Building the Kantorovich potential of five electrons on 12 sites of a face-centred cubic lattice

A finite lattice model has five electrons, at most one per site. With coordinates in units of 1/√2, the sites are A (0,0,0), B (2,0,0), C (1,1,0), D (1,0,1), E (0,1,1), F (2,1,1), G (1,2,1), H (0,0,2), J (2,0,2), K (1,1,2), L (2,2,2), M (2,1,3). The Coulomb pair energy 120/r is rounded to w = 120, 85, 69, 60, 54, 49, 45 at squared distances r² = 1, 2, 3, 4, 5, 6, 7. The mean occupations are ρ = A 0.2, B 0.2, C 0.4, D 0.5, E 0.2, F 0.2, G 0.3, H 0.7, J 0.8, K 0.6, L 0.2, M 0.7. A plan is a mixture of configurations (lists of occupied sites) with these means, and V is the least mean repulsion of any plan. No quantum state with these occupations has less.

The pair energies are
   B   C   D   E   F   G   H   J   K   L   M
A 85 120 120 120  69  69  85  60  69  49  45
B    120 120  69 120  69  60  85  69  60  54
C        120 120 120 120  69  69  85  69  54
D            120 120  85 120 120 120  69  69
E                 85 120 120  69 120  69  60
F                    120  69 120 120 120  85
G                         69  69 120 120  69
H                             85 120  60  69
J                                120  85 120
K                                    120 120
L                                        120

Given any potential u on the sites, call a configuration's repulsion minus its sum of u its net energy. If c is the lowest of the 792 net energies, averaging gives V ≥ c + Σ u_i ρ_i. Start from u = 0. The lowest configuration is ABGHM, so V ≥ c = 85 + 69 + 85 + 45 + 69 + 60 + 54 + 69 + 69 + 69 = 674.

If every lowest configuration has at most k electrons in a set S, but ρ(S) > k, raising u on S by δ gains δ(ρ(S) − k), until a fuller configuration ties. Each step scans many sets for an S with a large gain. It lists the configurations that are lowest, then one that ties with them soonest and its present net energy.
1. S = CDFJKM has ρ = 3.2 but gets 1 from ABGHM. ABGJM has 2 there, at 725, so δ = 51. Now u = (0, 0, 51, 51, 0, 51, 0, 0, 51, 51, 0, 51), c = 623, V ≥ 786.2.
2. S = DEHJK has ρ = 2.8 but gets at most 2 from ABGHM, ABGJM, ACHJM. CEHJM has 3 there, at 835 − 51 − 51 − 51 = 682, so δ = 59. Now u = (0, 0, 51, 110, 59, 51, 0, 59, 110, 110, 0, 51), c = 505, V ≥ 833.4.
3. S = DEFGKL has ρ = 2 but gets at most 1 from ACHJM, CEHJM. BEHJL has 2 there, at 762 − 59 − 59 − 110 = 534, so δ = 29. Now u = (0, 0, 51, 139, 88, 80, 29, 59, 110, 139, 29, 51), c = 476, V ≥ 862.4.
4. S = FK has ρ = 0.8 but gets none from BEHJL, CEHJM. CHJKL has 1 there, at 882 − 51 − 59 − 110 − 139 − 29 = 494, so δ = 18. Now u = (0, 0, 51, 139, 88, 98, 29, 59, 110, 157, 29, 51), c = 476, V ≥ 876.8.
5. S = ADGKM has ρ = 2.3 but gets at most 1 from BEHJL, CEHJM, CHJKL, EFHJM. BEJKM has 2 there, at 886 − 88 − 110 − 157 − 51 = 480, so δ = 4. Now u = (4, 0, 51, 143, 88, 98, 33, 59, 110, 161, 29, 55), c = 472, V ≥ 882.
6. S = BCFG has ρ = 1.1 but gets 1 from BEJKM, CEHJM, CEJKM, CHJKL, DEGJM, EFHJM. CGHJM has 2 there, at 793 − 51 − 33 − 59 − 110 − 55 = 485, so δ = 13. Now u = (4, 13, 64, 143, 88, 111, 46, 59, 110, 161, 29, 55), c = 459, V ≥ 883.3.
7. S = ABCDEFGHJK has ρ = 4.1 but gets 4 from BEJKM, CEHJM, CEJKM, CGHJM, CHJKL, DEGJM, EFHJM. AFHJK has 5 there, at 917 − 4 − 111 − 59 − 110 − 161 = 472, so δ = 13. Now u = (17, 26, 77, 156, 101, 124, 59, 72, 123, 174, 29, 55), c = 407, V ≥ 884.6.
8. S = DHKM has ρ = 2.5 but gets 2 from AFHJK, BEJKM, CEHJM, CEJKM, CFHJK, CGHJM, CHJKL, DEGJM, EFHJM. AFHKM has 3 there, at 851 − 17 − 124 − 72 − 174 − 55 = 409, so δ = 2. Now u = (17, 26, 77, 158, 101, 124, 59, 74, 123, 176, 29, 57), c = 403, V ≥ 885.6.
9. S = ABCDFJLM has ρ = 3.2 but gets 3 from 15 configurations. ADFKM has 4 there, at 937 − 17 − 158 − 124 − 176 − 57 = 405, so δ = 2. Now u = (19, 28, 79, 160, 101, 126, 59, 74, 125, 176, 31, 59), c = 397, V ≥ 886.
10. S = DHJKM has ρ = 3.3 but gets 3 from 21 configurations. CDHJM has 4 there, at 895 − 79 − 160 − 74 − 125 − 59 = 398, so δ = 1. Now u = (19, 28, 79, 161, 101, 126, 59, 75, 126, 177, 31, 60), c = 394, V ≥ 886.3.

The lowest configurations can now be mixed into ρ, and such a plan attains the bound:
probability | configuration | repulsion | sum of u
0.2 | DGHJM | 85 + 120 + 120 + 69 + 69 + 69 + 69 + 85 + 69 + 120 = 875 | 481
0.1 | AFHJK | 69 + 85 + 60 + 69 + 69 + 120 + 120 + 85 + 120 + 120 = 917 | 523
0.1 | AFHKM | 69 + 85 + 69 + 45 + 69 + 120 + 85 + 120 + 69 + 120 = 851 | 457
0.1 | BDEKM | 120 + 69 + 69 + 54 + 120 + 120 + 69 + 120 + 60 + 120 = 921 | 527
0.1 | BEJKM | 69 + 85 + 69 + 54 + 69 + 120 + 60 + 120 + 120 + 120 = 886 | 492
0.1 | CDHJL | 120 + 69 + 69 + 69 + 120 + 120 + 69 + 85 + 60 + 85 = 866 | 472
0.1 | CDJKM | 120 + 69 + 85 + 54 + 120 + 120 + 69 + 120 + 120 + 120 = 997 | 603
0.1 | CGHJM | 120 + 69 + 69 + 54 + 69 + 69 + 69 + 85 + 69 + 120 = 793 | 399
0.1 | CHJKL | 69 + 69 + 85 + 69 + 85 + 120 + 60 + 120 + 85 + 120 = 882 | 488
Hence V = 0.2·875 + 0.1·917 + 0.1·851 + 0.1·921 + 0.1·886 + 0.1·866 + 0.1·997 + 0.1·793 + 0.1·882 = 886.3, which is 161.53 below the mean field, Σ_{i<j} w_ij ρ_i ρ_j = 1047.83. Relative to that 161.53, the gap was 131% initially, 33% after step 2, 2.7% after step 5, 0.43% after step 8 and 0.19% after step 9.

A state with this density exceeds V by its mean net energy above c. The next configurations are BCHJK (3 above), ACJKM (7 above), ADGJM (7 above), AEFJM (7 above), AFHJM (7 above) and AGHJM (7 above), which ties with seven others. So any state with this density, quantum or classical, whose repulsion is at most 886.6 has at least 90% of its probability on the 26 lowest ones.